Building the Kantorovich potential of six electrons on 12 sites of a Lieb lattice

A finite lattice model has six electrons, at most one per site. The sites are A (2,0), B (4,0), C (2,1), D (4,1), E (0,2), F (1,2), G (2,2), H (3,2), J (4,2), K (5,2), L (2,3), M (2,4):

      A   B
      C   D
  E F G H J K
      L
      M

The Coulomb pair energy 60/r is rounded to w = 60, 42, 30, 27, 21, 20, 19, 17, 15, 15, 13, 12 at squared distances r² = 1, 2, 4, 5, 8, 9, 10, 13, 16, 17, 20, 25. The mean occupations are ρ = A 0.8, B 0.8, C 0.6, D 0.6, E 0.4, F 0.4, G 0.4, H 0.4, J 0.4, K 0.6, L 0.4, M 0.2. A plan is a mixture of configurations (lists of occupied sites) with these means, and V is the least mean repulsion of any plan. No quantum state with these occupations has less.

The pair energies are
   B  C  D  E  F  G  H  J  K  L  M
A 30 60 27 21 27 30 27 21 17 20 15
B    27 60 13 17 21 27 30 27 17 13
C       30 27 42 60 42 27 19 30 20
D          15 19 27 42 60 42 21 17
E             60 30 20 15 12 27 21
F                60 30 20 15 42 27
G                   60 30 20 60 30
H                      60 30 42 27
J                         60 27 21
K                            19 17
L                               60

Given any potential u on the sites, call a configuration's repulsion minus its sum of u its net energy. If c is the lowest of the 924 net energies, averaging gives V ≥ c + Σ u_i ρ_i. Start from the Fermi–Amaldi potential, 5/6 of Σ_{j≠i} w_ij ρ_j, rounded: u = A 123, B 121, C 162, D 158, E 104, F 143, G 173, H 168, J 162, K 115, L 136, M 108. The lowest is ABEGJM, with c = 341 − 123 − 121 − 104 − 173 − 162 − 108 = −450, so V ≥ −450 + 832.2 = 382.2.

If every lowest configuration has at most k electrons in a set S, but ρ(S) > k, raising u on S by δ gains δ(ρ(S) − k), until a fuller configuration ties. Each step scans many sets for an S with a large gain. It lists the configurations that are lowest, then one that ties with them soonest and its present net energy.
1. S = ABCDGHJKL has ρ = 5 but gets 4 from ABEGJM. ABEGJL has 5 there, at 392 − 123 − 121 − 104 − 173 − 162 − 136 = −427, so δ = 23. Now u = (146, 144, 185, 181, 104, 143, 196, 191, 185, 138, 159, 108), c = −542, V ≥ 405.2.
2. S = ABCD has ρ = 2.8 but gets 2 from ABEGJL, ABEGJM, BCEHKL. ACDEJL has 3 there, at 428 − 146 − 185 − 181 − 104 − 185 − 159 = −532, so δ = 10. Now u = (156, 154, 195, 191, 104, 143, 196, 191, 185, 138, 159, 108), c = −562, V ≥ 413.2.
3. S = ABCDEFGK has ρ = 4.6 but gets 4 from ABEGJL, ABEGJM, ACDEJL, ACDHKL, BCDEJL, BCEHKL. ABDEGJ has 5 there, at 430 − 156 − 154 − 191 − 104 − 196 − 185 = −556, so δ = 6. Now u = (162, 160, 201, 197, 110, 149, 202, 191, 185, 144, 159, 108), c = −586, V ≥ 416.8.
4. S = ABCDEFHJKM has ρ = 5.2 but gets at most 5 from ABDEGJ, ABDGKL, ABEGJK, ABEGJL, ABEGJM, ACDEJL, ACDEKL, ACDHKL, ADEGHK, ADEGKL, BCDEJL, BCEHKL. ACDFHK has 6 there, at 469 − 162 − 201 − 197 − 149 − 191 − 144 = −575, so δ = 11. Now u = (173, 171, 212, 208, 121, 160, 202, 202, 196, 155, 159, 119), c = −641, V ≥ 419.
5. S = FGL has ρ = 1.2 but gets 1 from ABDEGJ, ABEGJK, ABEGJM, ACDEJL, ACDEKL, ACDFHK, ACDHKL, ADEGHK, BCDEJL, BCEHKL. BCDFKL has 2 there, at 427 − 171 − 212 − 208 − 160 − 155 − 159 = −638, so δ = 3. Now u = (173, 171, 212, 208, 121, 163, 205, 202, 196, 155, 162, 119), c = −644, V ≥ 419.6.
6. S = ABC has ρ = 2.2 but gets at most 2 from ABDEGJ, ABEGJK, ABEGJM, ACDEJL, ACDEKL, ACDFHK, ACDHKL, ADEGHK, BCDEJL, BCDFKL, BCEHKL. ABCEJL has 3 there, at 392 − 173 − 171 − 212 − 121 − 196 − 162 = −643, so δ = 1. Now u = (174, 172, 213, 208, 121, 163, 205, 202, 196, 155, 162, 119), c = −646, V ≥ 419.8.
7. S = ABFGHL has ρ = 3.2 but gets at most 3 from ABCEJL, ABDEGJ, ABEGJK, ABEGJM, ACDEJL, ACDEKL, ACDFHK, ACDHKL, BCDEJL, BCDFKL, BCEHKL. ABCHKL has 4 there, at 434 − 174 − 172 − 213 − 202 − 155 − 162 = −644, so δ = 2. Now u = (176, 174, 213, 208, 121, 165, 207, 204, 196, 155, 164, 119), c = −652, V ≥ 420.2.

The lowest configurations can now be mixed into ρ, and such a plan attains the bound:
probability | configuration | repulsion | sum of u
0.2 | ABCHKL | 434 | 1086
0.2 | ABDEGJ | 430 | 1082
0.2 | ABEGJM | 341 | 993
0.2 | ACDFHK | 469 | 1121
0.2 | BCDFKL | 427 | 1079
Hence V = 0.2·434 + 0.2·430 + 0.2·341 + 0.2·469 + 0.2·427 = 420.2, which is 78.56 below the mean field, Σ_{i<j} w_ij ρ_i ρ_j = 498.76. Relative to that 78.56, the gap was 48% initially, 8.9% after step 2, 1.5% after step 4 and 0.51% after step 6.

An error in the potential leaves the bound valid, at this price:
change | a lowest configuration | change in c | change in Σ u_i ρ_i | loss
u_A + 5 | ABCEJL | −5 | 4 | 1
u_A − 5 | BCDFKL | 0 | −4 | 4
u_D + 5 | ABDEGJ | −5 | 3 | 2
u_D − 5 | ABCEJL | 0 | −3 | 3
u_F + 5 | ACDFHK | −5 | 2 | 3
u_F − 5 | ABCEJL | 0 | −2 | 2
u_J + 5 | ABCEJL | −5 | 2 | 3
u_J − 5 | ABCHKL | 0 | −2 | 2